Casimir bounds for Ni₁₀ as a ring of 9 with one edge capped

All 10 sites are Ni²⁺ (s = 1). H = Σ J Sᵢ·Sⱼ over 11 bonds (model values, cm⁻¹):
J = 20 on 1–10, 2–10
J = 12 on 1–2, 1–9, 2–3, 3–4, 4–5, 5–6, 6–7, 7–8, 8–9
Bound E₀, the lowest of its 59,049 energies, by splitting H into solvable pieces.

Bounds are rounded outwards (lower ones down, upper ones up). Gaps, the slack and its shares come from the printed numbers.

If H is a sum of pieces, E₀ is at least the sum of their lowest eigenvalues. S(A) sums the spins on the sites A, so S(A)² = Σ s(s+1) + 2Σ Sᵢ·Sⱼ. Two such spins of sizes a and b, coupled to c (written a ⊗ b → c), have S(A)·S(B) = [c(c+1) − a(a+1) − b(b+1)]/2. Images are under (1 2)(3 9)(4 8)(5 7).

Minimizing each bond, E₀ ≥ −9×12×1×(1 + 1) − 2×20×1×(1 + 1) = −296. That would need S₁·S(2,9,10) = −3×2 = −6, below its minimum −4.

A star is a site with some of its neighbours. A linear program shares the couplings among stars:
  6 S₁·S(2,9,10) ≥ −6×1×(3 + 1) = −24; likewise S₂·S(1,3,10)
  6 S₁·S(9,10) ≥ −6×1×(2 + 1) = −18; likewise S₂·S(3,10)
  12 S₄·S(3,5) ≥ −12×1×(2 + 1) = −36; likewise S₈·S(7,9)
  12 S₆·S(5,7) ≥ −12×1×(2 + 1) = −36
  8 S₁₀·S(1,2) ≥ −8×1×(2 + 1) = −24
Pairs in several pieces get their full J: 2×6 = 12 on 1–2, 1–9; 8 + 2×6 = 20 on 1–10 (and pairs equivalent by symmetry). So E₀ ≥ −2×24 − 2×18 − 2×36 − 36 − 24 = −216. No weights do better: ⟨Sᵢ·Sⱼ⟩ = −1 on 1–2; −1.5 on 1–9, 1–10, 2–3, 2–10, 3–4, 4–5, 5–6, 6–7, 7–8, 8–9 obeys all such inequalities at this energy. But it makes S(1,2,10)² = 6 + 2×(−1 − 2×1.5) = −2, below its minimum 0.

Adding triangles:
  6 S(1,2,10)² ≥ 0
  12 S₃·S(2,4) ≥ −12×1×(2 + 1) = −36; likewise S₉·S(1,8)
  12 S₅·S(4,6) ≥ −12×1×(2 + 1) = −36; likewise S₇·S(6,8)
  8 S₁₀·S(1,2) ≥ −8×1×(2 + 1) = −24
Pairs in several pieces get their full J: 12 + 8 = 20 on 1–10 (and pairs equivalent by symmetry). Subtract the squares' s(s+1) terms, 18×2 = 36. So E₀ ≥ −2×36 − 2×36 − 24 − 36 = −204.

S(A)², S(B)² and S(A)·S(B) commute, so mixed pieces are solvable too, bonded or not:
  12 S₃·S(2,4) + 3 S(2,4)² is least at 1 ⊗ 2 → 1: 12×(−3) + 3×6 = −18 [2 images]
  −6 S₄·S(2,6) + 1.5 S(2,6)² is least at 1 ⊗ 2 → 3: −6×2 + 1.5×6 = −3 [2 images]
  12 S₅·S(4,6) + 3 S(4,6)² is least at 1 ⊗ 2 → 1: 12×(−3) + 3×6 = −18 [2 images]
  −3 S₆·S(1,2) + S(1,2)² is least at 1 ⊗ 1 → 2: −3×1 + 2 = −1
  20 S₁₀·S(1,2) + 5 S(1,2)² is least at 1 ⊗ 2 → 1: 20×(−3) + 5×6 = −30
Pairs in several pieces get their full J: 10 + 2 = 12 on 1–2; 3 − 3 = 0 on 1–6; 6 − 6 = 0 on 1–8, 4–6 (and pairs equivalent by symmetry). Subtract the squares' s(s+1) terms, 42×2 = 84. So E₀ ≥ −2×18 − 2×3 − 2×18 − 1 − 30 − 84 = −193.

Any state's mean energy bounds E₀ from above. A collinear state with 3, 5, 7, 9, 10 down frustrates 1–2 and gives −2×20 − 8×12 + 12 = −124. In a coupled state Sᵢ acts as gᵢS(A) (projection theorem), with g = 1 at first. Joining A to B adds the energy K times the product S(A)·S(B), where K = Σ J gᵢgⱼ over the bonds between them:
  Align S(3,5) to 2: g = 1/2.
  Align S(6,8) to 2: g = 1/2.
  S(3,5) with S₄, 2 ⊗ 1 → 1: product (2 − 6 − 2)/2 = −3, K = 2×12×(1/2) = 12, energy −36; g scales by (6 − 3)/2 = 3/2 and −1/2.
  S(3,4,5) with S₁₀, 1 ⊗ 1 → 2: product (6 − 2 − 2)/2 = 1, K = 0, energy 0; g scales by 1/2 and 1/2.
  S(6,8) with S₇, 2 ⊗ 1 → 1: product (2 − 6 − 2)/2 = −3, K = 2×12×(1/2) = 12, energy −36; g scales by (6 − 3)/2 = 3/2 and −1/2.
  S₂ with S(3,4,5,10), 1 ⊗ 2 → 1: product (2 − 2 − 6)/2 = −3, K = 12×(3/8) + 20×(1/2) = 14.5, energy −43.5; g scales by (2 − 3)/2 = −1/2 and 3/2.
  S₁ with S(6,7,8), 1 ⊗ 1 → 2: product (6 − 2 − 2)/2 = 1, K = 0, energy 0; g scales by 1/2 and 1/2.
  S(2,3,4,5,10) with S₉, 1 ⊗ 1 → 2: product (6 − 2 − 2)/2 = 1, K = 0, energy 0; g scales by 1/2 and 1/2.
  S(1,6,7,8) with S(2,3,4,5,9,10), 2 ⊗ 2 → 0: product (0 − 6 − 6)/2 = −6, K = 12×(−1/4)×(1/2) + 12×(1/2)×(1/2) + 20×(3/8)×(1/2) + 12×(9/32)×(3/8) + 12×(3/8)×(1/2) = 561/64, energy −1683/32.
So E₀ ≤ −2×36 − 43.5 − 1683/32 = −5379/32, with S = 0.

method | certified E₀ | relative gap to −183.01
11 bonds | ≥ −296.00 | 62%
+ 16 stars | ≥ −216.00 | 18%
+ 1 triangle | ≥ −204.00 | 11%
8 pieces as above | ≥ −193.00 | 5.5%
best mixed pieces found (1 s) | ≥ −192.38 | 5.1%
SDP, ⟨O†O⟩ ≥ 0 for O linear in the spins (25 moments, <0.1 s) | ≥ −248.09 | 36%
SDP, O quadratic (560 moments, 0.4 s) | ≥ −185.46 | 1.3%
collinear | ≤ −124.00 | 32%
coupled | ≤ −168.09 | 8.2%
matrix-product state (51 multiplets kept, S = 0, 0.4 s) | ≤ −183.01 | 0

Uncertified ⟨Sᵢ·Sⱼ⟩, averaged over images, in the matrix-product state (coupled state in brackets): 0.567 (0.750) on 1–2, −1.423 (−1.313) on 1–9, −1.361 (−1.313) on 1–10, −1.402 (−1.313) on 3–4, −1.410 (−1.500) on 4–5, −1.405 (−1.066) on 5–6. The last split's slack, −183.01 + 193 = 9.99, divides among its pieces by how far their means in that state (from unrounded correlations) exceed their minima:
piece | mean | minimum | share with images
−3 S₆·S(1,2) + S(1,2)² | 2.36 | −1 | 34%
−6 S₄·S(2,6) + 1.5 S(2,6)² | −1.73 | −3 | 25%
12 S₅·S(4,6) + 3 S(4,6)² | −17.18 | −18 | 16%
20 S₁₀·S(1,2) + 5 S(1,2)² | −28.76 | −30 | 12%
12 S₃·S(2,4) + 3 S(2,4)² | −17.40 | −18 | 12%
Rounding makes the shares total 99%.